Bounds on ground-state correlations in the Hubbard model on the chain of edge-sharing hexagons at n = 3/4

Spin-½ electrons move on an infinite one-dimensional lattice with sites A, B, C and D in each cell. Each cell's bonds, with the far end's cell offset in brackets, are of two types:
  α (legs): A–B, C–D, B–A(1), D–C(1)
  β (rungs): A–C
Coordination numbers are 3 for A and C, and 2 for B and D.

  H = −Σ_bonds t T_ij + Σ_sites U d_i,

with T_ij = Σ_σ (c†_iσ c_jσ + h.c.), n_i = n_i↑ + n_i↓ and d_i = n_i↑ n_i↓. Here t = 1 and U = 3. There are n = 3/4 electrons per site, or 3 per cell, and e is the ground-state energy per site. What can be proved about ⟨d(A0)⟩ and ⟨T(A0,B0)⟩ and about other local means, in any ground state averaged over the translations and point symmetries of H? Sites are named by position, so B1 is site B of cell 1.

Bounds and proved ranges are rounded outwards (lower ends down, upper ends up), and a tiny safety margin can shift even round values. Percentages and ratios come from the printed numbers.

Averaging also over spin rotations changes none of the means bounded here. The state's expectation values (moments) have the given density, and obey four more kinds of constraint. Minimizing and maximizing a mean over all symmetric moments that do so is a semidefinite program, whose dual certifies the range.

Positivity: ⟨O†O⟩ ≥ 0 for every O on one bond, and for all linear combinations of the following. Operators are taken from windows: those of radius 0 to 3, counted in bonds, around the sites A0 B0 hold 2, 5, 10 and 14 sites. The largest supplies c_i; b_i. That of radius 1 supplies S_i; {n_i, n_i²}; c_i c_i; c†_i c_j; c_i c_j; ñ_i c_j; S_i c_j; c†_i c_j c_j; S_i S_j; S_i c_l. Here a pair i, j is a bond; l is two bonds from i; ñ_i = n_i − 1; b_iσ = (2n_i,−σ − 1)c_iσ; S is the spin. Adjoints and all spin components are included. Positivity is also imposed for all O on the sites A0 B0 C0, A0 B0 A1 and B0 A1 B1. These involve 747 moments and give e ≥ −1.0258.

Energy: a ground state lies below every trial state. Uncorrelated sites, filled at random so as to minimize just the on-site terms, have energy 0. A Hartree–Fock state in a doubled cell (local spins up to 0.18, hardly any net spin) gives e ≤ −0.8712. Matrix-product states of bond dimension 16, 40 and 100 give e ≤ −0.9264, −0.9535 and −0.9623. So the moments' energy is held below −0.9623.

Stationarity: ⟨[H, O]⟩ = 0 for every number-conserving O. A search among O of low degree gave 36 independent equations with no new moments, raising the bound to −1.0235. Of four simple examples, the three most violated without stationarity follow. We write P_ij = c†_i↑ c†_i↓ c_j↓ c_j↑ + h.c., X_ij = Σ_σ (c†_iσ c_jσ + h.c.) n_i,−σ, Y_ij = Σ_σ (c†_iσ c_jσ + h.c.)(n_i,−σ − n_j,−σ)², S_ij = ½ c†_i σ c_j + h.c. (σ being the Pauli matrices) and R_kij = c†_k↑ c†_k↓ (c_i↓ c_j↑ + c_j↓ c_i↑) + h.c.
O = Σ_σ n_i,−σ c†_iσ c_jσ − h.c., with i = A1, j = B1, gives after merging equivalent terms
  4⟨d(A1)⟩ − ⟨n(A1) n(B1)⟩ + 4⟨S(A1)·S(B1)⟩ + 2⟨P(A1,B1)⟩ + 1.5⟨X(A1,B1)⟩ − 1.5⟨X(B1,A1)⟩ + 1.5⟨Y(A1,B1)⟩ + ⟨X(A1,A2)⟩ − 0.5⟨n(A1) T(B1,C1)⟩ + 2⟨S(A1)·S(B1,C1)⟩ + ⟨R(A1,B1,C1)⟩ − 0.5⟨n(A1) T(B0,B1)⟩ + 2⟨S(A1)·S(B0,B1)⟩ + ⟨R(A1,B0,B1)⟩ = 0.
From the best trial state's unrounded means these terms are about 0.41856, −0.46521, −0.52912, 0.13462, 0.54434, −0.37115, 0.79185, 0.02829, 0.01847, −0.42542, 0.19292, −0.11326, −0.44582 and 0.21432, with sum −0.00661. Without stationarity, the moments found at the lowest and highest ⟨d(A0)⟩ make it −1.20 and 1.01.
O = Σ_σ c†_iσ c_jσ − h.c., with i = B1, j = A1, gives after merging equivalent terms
  −2⟨n(A1)⟩ + 2⟨n(B1)⟩ − 3⟨X(A1,B1)⟩ + 3⟨X(B1,A1)⟩ + ⟨T(B1,C1)⟩ − ⟨T(A1,A2)⟩ + ⟨T(B0,B1)⟩ = 0.
From the best trial state's unrounded means these terms are about −1.64, 1.36, −1.09, 0.74, 0.19, −0.05 and 0.49, which cancel to two decimals. Without stationarity, the moments found at the lowest and highest ⟨d(A0)⟩ make it 1.12 and −1.04.
O = Σ_σ n_i,−σ c†_iσ c_jσ − h.c., with i = C0, j = A0, gives after merging equivalent terms
  4⟨d(A0)⟩ − ⟨n(A0) n(C0)⟩ + 4⟨S(A0)·S(C0)⟩ + 2⟨P(A0,C0)⟩ + 1.5⟨Y(A0,C0)⟩ + 2⟨X(A0,D0)⟩ − ⟨n(C0) T(A0,D0)⟩ + 4⟨S(C0)·S(A0,D0)⟩ + 2⟨R(C0,A0,D0)⟩ = 0.
From the best trial state's unrounded means these terms are about 0.419, −0.586, −0.587, 0.155, 0.881, 0.145, 0.037, −0.851 and 0.386, with sum −0.001. Without stationarity, the moments found at the lowest and highest ⟨d(A0)⟩ make it −0.65 and 0.75.

Stability: the state is a ground state of H − μN for some chemical potential μ, so ⟨O†[H − μN, O]⟩ ≥ 0. This is imposed for linear combinations of one-site operators from the window of radius 1. Since μ is unknown, they have to conserve N. For Hermitian O it is the sum rule ⟨[O, [H, O]]⟩ ≥ 0:
  O = d(A0) gives 2⟨X(A0,B0)⟩ + ⟨X(A0,C0)⟩ ≥ 0;
  O = n(A0) gives 2⟨T(A0,B0)⟩ + ⟨T(A0,C0)⟩ ≥ 0.

The table has the proved ranges as constraints are added, and then as some are weakened again.
constraints | ⟨d(A0)⟩ | ⟨T(A0,B0)⟩ | seconds
single bonds and energy | 0.000 to 0.435 | 0.712 to 1.501 | <0.1
positivity and energy | 0.019 to 0.177 | 0.799 to 1.157 | 2
+ stationarity | 0.055 to 0.135 | 0.861 to 1.106 | 2
+ stability | 0.055 to 0.135 | 0.861 to 1.106 | 2
all four, with the mean-field ceiling −0.8712 | 0.034 to 0.168 | 0.709 to 1.117 | 2
no energy ceiling | 0.000 to 0.506 | −0.001 to 1.117 | 2
no energy ceiling and no stability | 0.000 to 0.577 | −1.106 to 1.117 | 2
For ⟨d(A0)⟩, stationarity narrows the range by 49%. With no ceiling it is 6.3 times as wide, and there stability cuts 12% of the range. For ⟨T(A0,B0)⟩, stationarity narrows the range by 32%. With no ceiling it is 4.6 times as wide, and there stability cuts 50% of the range.

With all constraints, the proved ranges are these, beside uncertified values.
mean | bonds apart | proved range | best trial state | mean field
⟨n(B0)⟩ | 0 | 0.624 to 0.801 | 0.680 | 0.680
⟨n(A0)⟩ | 0 | 0.699 to 0.876 | 0.820 | 0.820
⟨d(A0)⟩ | 0 | 0.055 to 0.135 | 0.105 | 0.168
⟨d(B0)⟩ | 0 | 0.025 to 0.090 | 0.048 | 0.083
⟨T(A0,B0)⟩ | 1 | 0.861 to 1.106 | 0.949 | 0.979
⟨T(A0,C0)⟩ | 1 | 0.352 to 1.134 | 0.967 | 1.075
⟨T(B0,B1)⟩ | 2 | 0.016 to 0.712 | 0.485 | 0.445
⟨T(A0,A1)⟩ | 2 | −0.153 to 0.525 | 0.045 | 0.033
⟨T(B0,C0)⟩ | 2 | −0.049 to 0.304 | 0.188 | 0.216
⟨S(A0)·S(B0)⟩ | 1 | −0.224 to −0.060 | −0.132 | −0.088
⟨S(A0)·S(C0)⟩ | 1 | −0.294 to 0.075 | −0.147 | −0.108
⟨n(A0) n(B0)⟩ | 1 | 0.393 to 0.530 | 0.465 | 0.429
⟨n(A0) n(C0)⟩ | 1 | 0.329 to 0.740 | 0.586 | 0.528
⟨n(B0) n(C0)⟩ | 2 | 0.401 to 0.725 | 0.549 | 0.549
⟨n(B0) n(B1)⟩ | 2 | 0.251 to 0.674 | 0.440 | 0.437
⟨P(A0,C0)⟩ | 1 | −0.067 to 0.165 | 0.078 | 0.145

The sign of the spin correlation is antiferromagnetic for ⟨S(A0)·S(B0)⟩, and left open for ⟨S(A0)·S(C0)⟩. The ranges exclude the mean-field value of ⟨d(A0)⟩. The energy itself is known to 6.4% of the 0.9623 gained over the uncorrelated sites: −1.0235 ≤ e ≤ −0.9623.